Seven quantum particles joined as a network of 10 bonds: bounds from springs

Seven distinguishable particles of mass 1 move in the three-dimensional continuum at zero total momentum. They are bonded along 12, 13, 15, 16, 23, 26, 34, 36, 45, 67, and H = Σpᵢ²/2mᵢ + Σ_bonds v(r), with ħ = 1. Bound the ground-state energy E for v = −1/r and v = r.

Bounds are rounded outwards (lower ones down, upper ones up), and the constants in their formulas in the safe direction. Percentages come from the printed numbers.

If the kinetic energy is at least Σap², with each p conjugate to its bond, then E is at least the sum of the lowest levels e(a) of ap² + v. The naive split divides each particle's 1/2m equally among its bonds. Any springs kr²/2 on the bonds give a split that wastes nothing: if their ground state has ⟨r²⟩ = (3/2)D on a bond, then a = kD²/2 and p = Σₗ⟨rₗ·r⟩pₗ/⟨r²⟩ (optimized Hall–Post). In the tables D, a and e are rounded down in turn, and sums count each bond of a row. For k = 1 the normal modes' z = ω² solve (z² − 6z + 4)(z² − 6z + 7)(z² − 8z + 14) = 0, and are 0.764, 1.59, 2.59, 4.41, 5.24, 5.41, so Σω = ΣD ≈ 10.46.
bonds | naive a | D | a
12, 23 | 1/8 + 1/6 = 7/24 | 0.96725 | 0.46778
13 | 1/8 + 1/8 = 1/4 | 0.91580 | 0.41934
15, 34 | 1/8 + 1/4 = 3/8 | 1.12956 | 0.63795
16, 36 | 1/8 + 1/8 = 1/4 | 0.94046 | 0.44223
26 | 1/6 + 1/8 = 7/24 | 0.97547 | 0.47577
45 | 1/4 + 1/4 = 1/2 | 1.18748 | 0.70505
67 | 1/8 + 1/2 = 5/8 | 1.30412 | 0.85036

For v = −1/r, scaling gives e(a) = −0.25/a. The best springs obey k ∝ 1/D^(3/2), solved by iteration (0.06 s) and rounded.
bond | naive e | e at k = 1 | tuned k | D | a | e
12 (×2) | −0.8572 | −0.5345 | 0.94 | 1.0086 | 0.4781 | −0.5230
13 | −1.0000 | −0.5962 | 1 | 0.9681 | 0.4686 | −0.5336
15 (×2) | −0.6667 | −0.3919 | 0.47 | 1.5984 | 0.6003 | −0.4165
16 (×2) | −1.0000 | −0.5654 | 0.96 | 0.9930 | 0.4733 | −0.5283
26 | −0.8572 | −0.5255 | 0.92 | 1.0246 | 0.4829 | −0.5178
45 | −0.5000 | −0.3546 | 0.39 | 1.8216 | 0.6470 | −0.3864
67 | −0.4000 | −0.2940 | 0.23 | 2.5761 | 0.7631 | −0.3277
Summing over bonds gives E ≥ −7.8050 (naive), −4.7539 (k = 1) and −4.7011 (tuned k). Parabolas α + 0.107 kr²/2 that touch v lie above it, so envelope theory gives Σα + (3/2)Σω ≤ −6.2688 + 12.7789 × √0.107, and E ≤ −2.0887. A Gaussian with variances sD has ⟨H⟩ ≤ 3.1948/s − 7.1398/√s, so E ≤ −3.9890 at s = 0.801. Write it as exp(−ρ²/4s). Any function of this hyperradius ρ sees at most −0.70996∇² − 29.008/ρ in 18 dimensions, the operator that reproduces those terms, so E ≤ −4.1011.
Thus −4.7011 ≤ E ≤ −4.1011. Relative to the best upper bound, the three splits fall short by 90%, 16% and 15%, and the envelope misses by 49%. Tuning the springs closes 8% of the gap left at k = 1.

For v = r, scaling gives e(a) ≥ 2.3381 a^(1/3). The best springs obey k ∝ 1/√D, solved by iteration (0.06 s) and rounded.
bond | naive e | e at k = 1 | tuned k | D | a | e
12 (×2) | 1.550 | 1.81500 | 0.97 | 0.98192 | 0.46762 | 1.81479
13 | 1.472 | 1.75005 | 1 | 0.92873 | 0.43126 | 1.76648
15 (×2) | 1.686 | 2.01275 | 0.88 | 1.19806 | 0.63155 | 2.00600
16 (×2) | 1.472 | 1.78133 | 0.99 | 0.95314 | 0.44969 | 1.79129
26 | 1.550 | 1.82527 | 0.97 | 0.99092 | 0.47623 | 1.82586
45 | 1.855 | 2.08098 | 0.85 | 1.27841 | 0.69459 | 2.07064
67 | 1.999 | 2.21512 | 0.8 | 1.44700 | 0.83752 | 2.20391
Summing over bonds gives E ≥ 16.292 (naive), 19.08958 (k = 1) and 19.09105 (tuned k). Parabolas α + 0.802 kr²/2 that touch v lie above it, so envelope theory gives Σα + (3/2)Σω ≤ 6.741 + 15.053 × √0.802, and E ≤ 20.222. A Gaussian with variances sD has ⟨H⟩ ≤ 3.76311/s + 16.6221 √s, so E ≤ 19.146 at s = 0.59. Functions of its hyperradius see at most −0.836247∇² + 3.97264 ρ in 18 dimensions, so E ≤ 19.134.
Thus 19.09105 ≤ E ≤ 19.134. Relative to the best upper bound, the three splits fall short by 15%, 0.23% and 0.22%, and the envelope misses by 5.7%. Tuning the springs closes 3% of the gap left at k = 1.